Three charged spinless bosons on a sphere around a monopole

Three charged spinless bosons move on a continuous sphere of radius R = 2 bohr, pierced evenly by five flux quanta (all Landau levels, no Zeeman term). In units of R and ħ²/mR², and with kinetic momenta π, H = Σ½πᵢ² + ΣV over three pairs, with V = 2/r along the chord r. E is the lowest level with L = 11/2.

Bounds are rounded outwards (lower ones down, upper ones up). Gaps come from the printed numbers.

Shells l = 5/2, 7/2, 9/2, 11/2, … have energies 1.25, 4.75, 9.25, 14.75, … This symmetry first occurs in the configuration (5/2)³, and has 1, 2, 3, 3, 1, 6, 3, … multiplets at kinetic energies 3.75, 7.25, 10.75, 11.75, 14.25, 15.25, 17.25, … So r ≤ 2 gives E ≥ 3.75 + 3 × 1 = 6.75.

In Legendre polynomials 1/r = ΣPₖ and r = 4/3 − (4/5)P₁ − (4/21)P₂ − (4/45)P₃ − (4/77)P₄ − … By exchange symmetry and angular momentum J, that state and the first of some other symmetries have these numbers of pairs.
pair | J | ⟨1/r⟩ = ⟨P₀⟩ + ⟨P₁⟩ + … | ⟨r⟩ | L = 11/2 | L = 9/2 | L = 7/2 | L = 15/2
(5/2)², symmetric | 1 | 1 − 31/49 + 23/98 − 11/294 − 1/294 + … = 130/231 | 1800/1001 | 0 | 0 | 9/7 | 0
(5/2)², symmetric | 3 | 1 − 11/49 − 29/196 + 79/1764 + 19/1764 + … = 1105/1617 | 1.5366 | 14/9 | 13/6 | 2/3 | 0
(5/2)², symmetric | 5 | 1 + 25/49 + 25/196 + 25/1764 + 1/1764 + … = 4199/2541 | 0.89959 | 13/9 | 5/6 | 22/21 | 3
For L = 11/2, first order is 3.75 + 2 × (1.0630 + 2.3869), so E ≤ 10.650. Bazley's V ≥ Π(ΠV⁻¹Π)⁻¹Π, with Π projecting on this configuration, puts 1/⟨r⟩ for ⟨1/r⟩, giving 3.75 + 2 × (1.0123 + 1.6057) ≈ 8.986, but the untouched levels start at 7.25, so only that much is proved.

Projecting V + c on all products under a kinetic cut leaves the others above cut − 3c. For example 1/(V + 14.5) ≈ 0.0613 − 0.00587P₁ − 0.00475P₂ − 0.00397P₃ − … Against Rayleigh–Ritz there, relative to the Coulomb shift 5.91:
cut | multiplets | c | lower | upper | gap | time
10.75 | 3 | 0.3 | 9.330 | 10.110 | 13% | 10 ms
15.25 | 10 | 1.8 | 9.484 | 9.754 | 4.6% | 30 ms
20.75 | 26 | 3.6 | 9.542 | 9.693 | 2.6% | 60 ms
27.75 | 55 | 6 | 9.570 | 9.674 | 1.8% | 0.12 s
38.75 | 111 | 9.6 | 9.589 | 9.662 | 1.2% | 0.25 s
53.25 | 229 | 14.5 | 9.602 | 9.656 | 0.91% | 2.2 s
At the last cut c = 0 would give 9.564. Altogether 9.602 ≤ E ≤ 9.656. In the trial state's main configurations, the projected (and trial) state has weight 0.872 (0.859) in (5/2)³, 0.097 (0.104) in (5/2)²(7/2), 0.021 (0.025) in (5/2)(7/2)², 0.006 (0.007) in (5/2)²(9/2) and 0.003 (0.003) in (5/2)(7/2)(9/2), and its pairs average P₁ ≈ −0.035 (−0.040), P₂ ≈ −0.042 (−0.045) and P₃ ≈ −0.020 (−0.024).

The same method encloses those other symmetries' lowest levels.
symmetry | first in | first order | lowest level | against E
L = 9/2 | (5/2)³ | 3.75 + 2 × (1.4806 + 1.3771) ≈ 9.465 | [8.727, 8.755] | 0.847 to 0.929 below
L = 7/2 | (5/2)³ | 3.75 + 2 × (0.7236 + 0.4556 + 1.7312) ≈ 9.571 | [8.778, 8.820] | 0.782 to 0.878 below
L = 15/2 | (5/2)³ | 3.75 + 2 × (4.9575) ≈ 13.665 | [10.995, 11.077] | 1.339 to 1.475 above